Band bottom of a base-centred orthorhombic array of quantum dots with space group Cmcm

A particle in the infinite continuum has H = −∇²/(4π²) + V. The cell is spanned by perpendicular vectors of lengths 1, 1.25 and 1.5, with the extra translation (1/2, 1/2, 0). With centres in fractional coordinates, V = −1 in balls of radius 0.23 centred at (0, 0.1, 1/4) and (0, 0.9, 3/4); and V = 0 elsewhere. Bound its least energy E₀.

Bounds are rounded outwards (lower ones down, upper ones up), and each term in a sum's upper bound is rounded up. Percentage widths come from the printed numbers.

The balls fill f = 4×(4π/3)×0.23³/1.875 ≈ 0.108725 of the cell. So ⟨V⟩ ≈ −0.10873, its variance is σ² ≈ 0.09690, and −1 ≤ E₀ ≤ −0.1087. Wave vectors are listed in the reciprocal basis, so exp(2πi G·r) is periodic for integers G = (h, j, l) with h + j even, and |G|² = h² + 0.64j² + (4/9)l². The ground state is periodic, and every wave but the constant has kinetic energy t = |G|² ≥ 4/9. Temple's bound fails, since 4/9 − 1 doesn't exceed ⟨V⟩. Capping all those t at 4/9 lowers H to 4/9 + V minus 4/9 times the projector on the constant. So E is a lower bound if 4/9 + V − E is positive, with harmonic mean at least 4/9. At E = −0.6321 that mean is 1/(0.108725/(4/9 − 0.3679) + 0.891275/(4/9 + 0.6321)) ≈ 0.44478.

The Fourier coefficients are V(G) = V f F S, where F = 3(sin x − x cos x)/x³ at x = 2π|G| × radius, and S is the mean of exp(−2πi G·r) over the centres. Let w sum |V(G)|² over a set of equivalent G, so that by Parseval the w total σ². Among the first shells, it vanishes for (0, 0, 1) and (0, 0, 3). Off the constant, H ≥ t − 1, so by the Schur complement any E below −5/9 with Σ w/(t − 1 − E) ≤ ⟨V⟩ − E is a lower bound. Try E = −0.5556, with F and w calculated from unrounded values:

G | count | t | x | F | S | w | w/(t − 0.4444) ≤
(1, 1, 0) | 4 | 1.64 | 1.85 | 0.697 | 0.809 | 0.015028 | 0.01257
(0, 0, 2) | 2 | 16/9 | 1.93 | 0.675 | −1 | 0.010763 | 0.00808
(1, 1, 1) | 8 | 469/225 | 2.09 | 0.627 | −0.588 | 0.01285 | 0.00784
(0, 2, 0) | 2 | 2.56 | 2.31 | 0.558 | 0.309 | 0.000703 | 0.00034
(0, 2, 1) | 4 | 676/225 | 2.50 | 0.498 | −0.951 | 0.01060 | 0.00415
(1, 1, 2) | 8 | 769/225 | 2.67 | 0.446 | −0.809 | 0.01231 | 0.00415
(2, 0, 0) | 2 | 4 | 2.89 | 0.379 | 1 | 0.00339 | 0.00096

The remaining 0.03126, or 32% of σ², has t ≥ 976/225 and adds at most 0.00803. The total, 0.04612, is under ⟨V⟩ − E ≥ 0.44687, so E₀ ≥ −0.5556, which beats −0.6321.

In real space, cut out a ball of radius 0.395 around each dot, with a free (Neumann) wall, which can only lower the energy. These don't overlap, and H ≥ 0 between them. At E = −0.241 the radial solution sin(qr)/r has q ≈ 5.474, no node, and u′/u ≈ −2.5836 at r = 0.23. The outer solution, with decay rate 3.0845 and no slope at the wall, has the lower value −2.5841 there. Joined, they make a positive u with Hu ≥ Eu, so E₀ ≥ −0.241, which is better than −0.5556.

Now keep all waves below t = Λ, and write [g] for a function's matrix in them. Schur's bound subtracts ([V²] − [V]²)/(Λ − 1 − E) from [V]. Capping the kinetic energy at Λ replaces [V] by [1/(Λ + V − E)]⁻¹ − Λ + E, since a positive g is at least [1/g]⁻¹. Either way, E is a lower bound if t plus that matrix has no eigenvalue below E.

waves | Λ | Ritz (upper) | Schur | capped | width/(⟨V⟩ − E₀) | time
1 | 4/9 | −0.10 | −0.72 | −0.64 | 1288% | 8 ms
17 | 2.56 | −0.133 | −0.186 | −0.175 | 100% | 6 ms
43 | 5.64 | −0.1469 | −0.1577 | −0.1564 | 23% | 8 ms
157 | 11.4 | −0.1498 | −0.1529 | −0.1528 | 7.2% | 36 ms
399 | 21.9 | −0.15053 | −0.15153 | −0.15151 | 2.3% | 0.2 s
983 | 40.3 | −0.15065 | −0.15110 | −0.15110 | 1.1% | 2.4 s

So −0.15110 ≤ E₀ ≤ −0.15065. The table's percentages take ⟨V⟩ − E₀ as 0.04192. From 157 waves on, the width falls about as Λ^−1.5. The Ritz state has kinetic energy 0.054, and 21% of its weight in the balls, which fill 11%.

Second-order perturbation theory has Σw/t ≈ 0.00916 + 0.00605 + 0.00616 + 0.00027 + 0.00353 + 0.00360 + 0.00085, plus at most 0.00721. Its energy, in [−0.1456, −0.1383], is provably too high.

At other strengths:

V scaled by | ⟨V⟩ | capped, one wave | E₀ from 399 waves
−1 | 0.1087 | 0.0342 | [0.08348, 0.08396]
0.25 | −0.0272 | −0.0496 | [−0.02934, −0.02928]
1 | −0.1087 | −0.6321 | [−0.15151, −0.15053]
4 | −0.4349 | −3.6092 | [−1.647, −1.619]